Moment hierarchy for a compass-type model on a six-coordinated hexagonal net, K = (−1, −1)

Spins 1/2 with Pauli matrices σ = (X, Y, Z) sit on an infinite six-coordinated hexagonal net. Its 3D cell has three sites (A1 to A3), and A3(0,0,1) is A3 shifted by (0,0,1) cells. Each cell's nine bonds form two symmetry classes:
class 1, K₁ = −1: x-bonds A1–A2, A1–A3(0,0,1), A2–A3; y-bonds A1–A2(1,3,0), A1–A3(−2,1,1), A2–A3(−3,−2,0) (making separate nets)
class 2, K₂ = −1: z-bonds A1–A1(1,1,0), A2–A2(1,0,0), A3–A3(0,1,0) (making chains)
H = Σ K σᵞᵢσᵞⱼ counts each bond once. Here γ is the bond's own axis. Bound the ground-state energy per site, e.

Bounds and proved ranges are rounded outwards (lower ends down, upper ends up). Gaps and percentages come from the printed numbers.

Let k₁, k₂ be the means of ⟨σᵞσᵞ⟩ over each class. Then e = −2k₁ − k₂. A symmetry that permutes the bonds' axes permutes X, Y and Z with them, by a rotation that includes time reversal if the permutation is odd. Squares give a first bound. Products are symmetrized, so that anticommuting strings cancel, and a string outside H is bounded by ±1.
Call A1 site 0 and A2, A3(0,0,1), A2(1,3,0), A3(−2,1,1), A1(1,1,0), A1(−1,−1,0) sites 1 to 6, with T₁ = X₀X₁+X₀X₂+Y₀Y₃+Y₀Y₄ and T₂ = Z₀Z₅+Z₀Z₆. For V = −3.5 + T₁ + T₂,
  0 ≤ V² = 12.25 − 7T₁ − 7T₂ + T₁² + 2T₁T₂ + T₂².
On average T₁ = 4k₁, T₂ = 2k₂, T₁² ≤ 8, T₁T₂ = 0 and T₂² ≤ 4, so −28k₁ − 14k₂ ≥ −24.25.
Multiplying by 1/14 gives e ≥ −1.7322.

Any state bounds e from above. These repeat a unit along the given cell vectors, perhaps with commuting or disjoint gates on top, so that interval arithmetic can evaluate them on the infinite lattice.
optimized unit | repeated by | e ≤
three unentangled spins | (1,0,0) (0,1,0) (0,0,1) | −1 + 10⁻⁶
three spins with 9 commuting gates exp(−iθSᶻSᶻ), one a bond, in local axes | (1,0,0) (0,1,0) (0,0,1) | −1.1578
one 15-site cluster | (3,2,0) (1,−1,0) (0,1,1) | −1.1250
one 15-site cluster joined by three 4-site and one 3-site gate | (3,2,0) (1,−1,0) (0,1,1) | −1.1730

The matrix ⟨P†Q⟩ over any list of operators is positive semidefinite in every state. A ground state averaged over symmetries keeps its energy, so entries can be equated under translations and 6 point operations, and many vanish or coincide by spin symmetries and time reversal. Optimizing over the remaining entries, or moments, is a semidefinite program, whose dual certificate is verified in interval arithmetic. The list is centred on A1, with 1 included, and reach is the sum of an operator's sites' distances from the centre, in bonds. For example, with A1, A2, A2(1,3,0), A1(1,1,0) as sites 0 to 3, the matrix's real part includes
P \ Q | X₀ | X₁ | iY₀Z₃ | iZ₀Y₂
X₀ | 1 | k₁ | −k₂ | k₁
X₁ | k₁ | 1 | 0 | 0
iY₀Z₃ | −k₂ | 0 | 1 | 0
iZ₀Y₂ | k₁ | 0 | 0 | 1

rung | operators added (how many) | moments | e ≥ | relative gap to −1.1730 | uncertified k₁, k₂ | seconds
1 | X, Y, Z to reach 1 (21); H's own bond strings to reach 1 (6) | 4 | −1.7321 | 48% | 0.58, 0.58 | <0.1
2 | X, Y, Z to reach 3 (507); H's own bond strings to reach 3 (36) | 277 | −1.7321 | 48% | 0.58, 0.58 | <0.1
3 | other Pauli strings on bonds to reach 3 (288) | 378 | −1.4384 | 23% | 0.48, 0.48 | 0.1
4 | products of spins two steps apart to reach 2 (405) | 733 | −1.4044 | 20% | 0.47, 0.47 | 0.2
5 | three-spin products to reach 3 (1215) | 1292 | −1.4006 | 19% | 0.47, 0.47 | 2
6 | other Pauli strings on bonds to reach 6 (2288) | 2442 | −1.3884 | 18% | 0.46, 0.47 | 6
Three-spin products live on connected triples.

Starting from rung 5's −1.4006, each group of operators is either dropped or extended by one shell:
operators | e ≥ if dropped | next reach (how many) | moments | e ≥ if extended
X, Y, Z | −1.4197 | not run | – | –
H's own bond strings | −1.4006 | not run | – | –
other Pauli strings on bonds | −1.4190 | 5 (1488) | 2260 | −1.3889
products of spins two steps apart | −1.4316 | not run | – | –
three-spin products | −1.4044 | not run | – | –
Dropping products of spins two steps apart costs most, 0.031 or 14% of that rung's gap.

Rung 6 raises the −1.7322 worked out above to −1.3884, with a separate certificate that isn't printed. So −1.3884 ≤ e ≤ −1.1730, which is 0.1730 to 0.3884 below the unentangled state's −1. Diagonalizing 9 sites with periods (1,2,0) (1,−1,0) (0,0,1) gives an uncertified −1.3824. Minimizing and maximizing a mean under rung 5 and e ≤ −1.1730 bounds it too.
symmetry-averaged mean | rung 6, uncertified | best trial state | proved range
k₁ | 0.461 | 0.496 | 0.106 to 0.604
k₂ | 0.466 | 0.181 | −0.033 to 0.961

At other values of K₂, rung 5 and a state with commuting gates, its repeating unit and angles chosen afresh for each row, give these bounds, beside the rung's uncertified means:
K₂ | e ≥ | e ≤ | relative gap | k₁ | k₂
−1.75 | −1.9352 | −1.8886 | 2.5% | 0.22 | 0.86
−1.5 | −1.7281 | −1.6599 | 4.1% | 0.27 | 0.79
−1.25 | −1.5441 | −1.4386 | 7.3% | 0.35 | 0.67
−0.75 | −1.3069 | −1.1822 | 11% | 0.54 | 0.29
−0.5 | −1.2495 | −1.1485 | 8.8% | 0.58 | 0.17
0 | −1.2072 | −1.1211 | 7.7% | 0.60 | 0.00